Quantum Max Cut on a graph with 7 vertices and 11 edges

On 7 qubits, hᵢⱼ = (1 − SWAPᵢⱼ)/2 projects on a singlet. Bound the top eigenvalue λ of Σ hᵢⱼ over the 11 edges 1–2, 1–4, 1–7, 2–3, 2–6, 3–4, 3–6, 4–5, 5–6, 5–7, 6–7.

Bounds are rounded outwards (lower ones down, upper ones up). Percentages come from the printed bounds, and the share of λ that the matching achieves is rounded down.

Any state's score bounds λ from below. A maximum cut, {1,3,5,6} | {2,4,7}, misses 3–6, 5–6, and scores 9/2 as a product state. Singlets on the matching 1–2, 3–6, 4–5 leave 1/4 on the other edges, and score 3 + 8/4 = 5.

From above, a star of d edges has Σh ≤ (d+1)/2, so the positive parts of 2⟨h⟩ − 1 form a fractional matching. Its dual, yᵢ + yⱼ ≥ 1 with y = 1/2 on every vertex, gives λ ≤ (11 + 3.5)/2 = 7.25.

Squares of Hermitian operators are nonnegative, and expand by h² = h and {hᵢⱼ, hᵢₖ} = (hᵢⱼ + hᵢₖ − hⱼₖ)/2. Images are under the 4 symmetries generated by (1 4)(2 3)(5 7) and (1 4)(2 5)(3 7).
  (5 − 3(h₁₂ + h₁₇) − h₁₄)² = 25 − 15(h₁₂ + h₁₇) − 6h₁₄ − 1.5(h₂₄ + h₄₇) − 4.5h₂₇, weight 4, 2 images
  (7 − 4(h₁₂ + h₁₇) − 2h₁₄)² = 49 − 28(h₁₂ + h₁₇) − 16h₁₄ − 4(h₂₄ + h₄₇) − 8h₂₇, weight 3, 2 images
  (3 − 2(h₂₃ + h₂₆ + h₃₆))² = 9 − 6(h₂₃ + h₂₆ + h₃₆), weight 24, 2 images
The weighted sum is ≥ 0, with constant 2×4×25 + 2×3×49 + 2×24×9 = 926. Dropping non-edges, each coefficient of −h should reach 144:
  1–2, 1–7, 3–4, 4–5: 4×15 + 3×28 = 144
  1–4: 2×4×6 + 2×3×16 = 144
  2–3, 5–7: 24×6 = 144
  2–6, 3–6, 5–6, 6–7: 24×6 = 144
So λ ≤ 926/144 < 6.4306.

Diagonalization certifies 6.06532 ≤ λ ≤ 6.06533. Measured from the lower end, the stars are 20% off and these squares 6.0%. At level k of a hierarchy, a semidefinite program finds the best sum of squares of degree-k polynomials in Paulis or swaps:
  Pauli level 1 (8 moments): λ ≤ 8.5944, 42% off
  swap level 1 (41 moments): λ ≤ 6.2465, 3.0% off
  Pauli level 2 (41 moments): λ ≤ 6.1944, 2.1% off
  swap level 2 (73 moments, 0.4 s): λ ≤ 6.06533, <0.001% off

Uncertified ⟨h⟩ at swap level 1 (in brackets, the top eigenstate), for one edge of each symmetry class: 0.71 (0.68) on 1–2, 0.50 (0.54) on 1–4, 0.49 (0.33) on 2–3, 0.48 (0.53) on 2–6. The relaxation puts 7.700 on the 21 pairs within {1…7}, where a total spin ≥ 1/2 allows (7 − 1)(7 + 3)/8 = 7.5. That constraint alone gives 6.1460, closing 55% of the gap.

Total spin 7/2 scores 0. For each lower total spin S, the top eigenvalue, and its bound from swap level 1 with ⟨hS²⟩ = S(S+1)⟨h⟩ imposed:
  S = 5/2, irrep [6,1], dimension 7 − 1 = 6: x/2 ≈ 2.707, where x² − 8x + 14 = 0; bound 2.752
  S = 3/2, irrep [5,2], dimension 21 − 7 = 14: x/2 ≈ 4.855, where x³ − 22x² + 156x − 356 = 0; bound 4.909
  S = 1/2, irrep [4,3], dimension 35 − 21 = 14: x/2 ≈ 6.065, where x⁴ − 32x³ + 366x² − 1760x + 2960 = 0; bound 6.144
Only S = 1/2 has a bound reaching λ.

By the printed squares alone, the matching achieves 5/6.4306 ≥ 77.7% of λ.